Freezing one spin at a time: a lower bound for a C₁₄H₁₄ dianion with one hexagon in the Hubbard model

The neutral parent is C₁₄H₁₄, with the SMILES C=CC=C1C(C=C)=CC(=C)C(=C)C1=C. Its 14 carbons, numbered in that order, have one π orbital each, and the 14 bonds are 1–2–…–7, 8–9–10, 11–12, 13–14, 4–13, 5–8, 9–11 and 11–13. The Hamiltonian is H = −t Σ hᵢⱼ + U Σ nᵢ↑nᵢ↓, where hᵢⱼ = Σσ (c†ᵢσ cⱼσ + h.c.) hops along a bond. Here t = 1 and U = 4, so energies are in units of t.

We bound E₀, the lowest energy of this finite lattice model with 16 π electrons, from below using only 14×14 matrices.

Bounds are rounded outwards (lower ones down, upper ones up), unless marked “about”. Gaps and percentages come from the printed numbers.

The Hückel levels are ±2.397, ±1.749, ±1.585, ±1.290, ±0.845, ±0.470 and ±0.294, so 16 free electrons close a shell below a gap of 0.176. Minimizing the one-body part and the interaction separately gives about −8.67. From above, the best determinant found, with Sᶻ = 1, gives −0.136 and a matrix-product state of bond dimension 200 gives E₀ ≤ −1.950, a correlation energy of 1.814.

Every multiplet has a state with eight electrons of each spin. Write H = H↑ + H↓, where H↑ has the up spins' one-body terms and half of the interaction. The down electrons don't move in H↑ (a Falicov–Kimball model), so its minimum is found by freezing them on eight atoms, raising those by 2, and filling the lowest eight levels. H↓ has the same minimum. There are 3,003 patterns, and all were bounded in interval arithmetic in 0.3 s. These are the lowest eight and the highest two. A bond is cut if just one of its ends holds a frozen electron.

frozen on | equivalent patterns | bonds cut | moving electrons there | energy ≥
{2, 4, 5, 6, 9, 11, 12, 13} | 1 | 8 | 2.71 | −1.7170
{2, 4, 6, 8, 9, 11, 13, 14} | 1 | 9 | 2.72 | −1.6857
{2, 5, 6, 7, 9, 11, 12, 13} | 1 | 8 | 2.76 | −1.6798
{2, 4, 5, 7, 9, 11, 12, 13} | 1 | 9 | 2.74 | −1.6725
{2, 4, 5, 6, 8, 9, 10, 11} | 1 | 7 | 2.68 | −1.6671
{2, 4, 5, 6, 9, 11, 13, 14} | 1 | 8 | 2.74 | −1.6666
{2, 4, 5, 6, 8, 11, 13, 14} | 1 | 7 | 2.69 | −1.6630
{2, 4, 6, 8, 9, 10, 11, 13} | 1 | 9 | 2.71 | −1.6503
{1, 3, 4, 7, 8, 10, 12, 14} | 1 | 10 | 3.16 | −0.3978
{1, 2, 3, 7, 8, 10, 12, 14} | 1 | 7 | 3.16 | −0.3677

With {2, 4, 5, 6, 9, 11, 12, 13} frozen, the filled levels are −1.154, −0.895, −0.537, −0.490, −0.230, −0.129, 0.632 and 1.086, and the next is 1.893. Before rounding, the filled levels add up to the table's first energy, so E₀ ≥ 2×(−1.7170) = −3.4340. That closes 78% of the distance from −8.67 to the upper bound and leaves 82% of the correlation energy.

Nothing yet makes the frozen and the moving electrons share one density, as the two spins do at Sᶻ = 0 in any multiplet. Adding Σ wᵢ(nᵢ↑ − nᵢ↓) to H↑ and subtracting it from H↓ leaves H unchanged, and keeps the halves mirror images. A moving electron now pays wᵢ and a frozen one −wᵢ. The table gives densities per spin and atom for the pattern above, each rounded on its own, and tuned values of w, with w₁ = 0.

atom | frozen | moving | trial state | w
1 | 0 | 0.89 | 0.56 | 0
2 | 1 | 0.22 | 0.56 | −0.12
3 | 0 | 0.85 | 0.61 | −0.06
4 | 1 | 0.41 | 0.59 | −0.12
5 | 1 | 0.45 | 0.59 | −0.13
6 | 1 | 0.26 | 0.54 | −0.11
7 | 0 | 0.88 | 0.54 | −0.02
8 | 0 | 0.85 | 0.59 | −0.05
9 | 1 | 0.29 | 0.58 | −0.15
10 | 0 | 0.91 | 0.56 | 0.03
11 | 1 | 0.51 | 0.56 | −0.14
12 | 1 | 0.24 | 0.56 | 0.01
13 | 1 | 0.33 | 0.58 | −0.14
14 | 0 | 0.91 | 0.57 | 0.02

lowest patterns now | bonds cut | filled levels' sum ≥ | Σw over the pattern | energy ≥
{1, 3, 4, 5, 7, 8, 9, 13} | 8 | −2.0153 | −0.67 | −1.3453
{1, 3, 5, 9, 10, 12, 13, 14} | 11 | −1.7639 | −0.42 | −1.3439
{1, 2, 4, 6, 7, 8, 10, 11} | 11 | −1.8728 | −0.53 | −1.3428
{1, 2, 3, 5, 7, 8, 9, 13} | 9 | −2.0116 | −0.67 | −1.3416
{1, 3, 5, 9, 10, 11, 13, 14} | 9 | −1.9105 | −0.57 | −1.3405
{1, 2, 3, 5, 9, 12, 13, 14} | 10 | −1.9103 | −0.57 | −1.3403

So E₀ ≥ 2×(−1.3453) = −2.6906, and the gap shrinks by 50%, to 41% of the correlation energy. For other U and electron numbers N the same steps give:

U | N | a lowest pattern at w = 0 | bonds cut | E₀ ≥ | with tuned w | E₀ ≤ (determinant)
−4 | 16 | {1, 3, 4, 6, 8, 10, 11, 14} | 13 | −40.778 | −40.581 | −38.110
0.5 | 16 | {2, 4, 5, 6, 9, 11, 12, 13} | 8 | −14.653 | −14.480 | −14.354
2 | 16 | {2, 4, 5, 6, 9, 11, 12, 13} | 8 | −9.328 | −8.844 | −7.630
8 | 16 | {2, 4, 5, 6, 9, 11, 12, 13} | 8 | 6.415 | 7.288 | 10.510
16 | 16 | {2, 3, 4, 5, 9, 11, 12, 13} | 6 | 23.649 | 24.384 | 27.537
4 | 14 | {1, 3, 5, 7, 9, 12, 13} | 14 | −9.149 | −9.149 | −6.448
4 | 18 | {2, 3, 4, 5, 6, 8, 9, 11, 13} | 5 | 2.863 | 4.146 | 6.590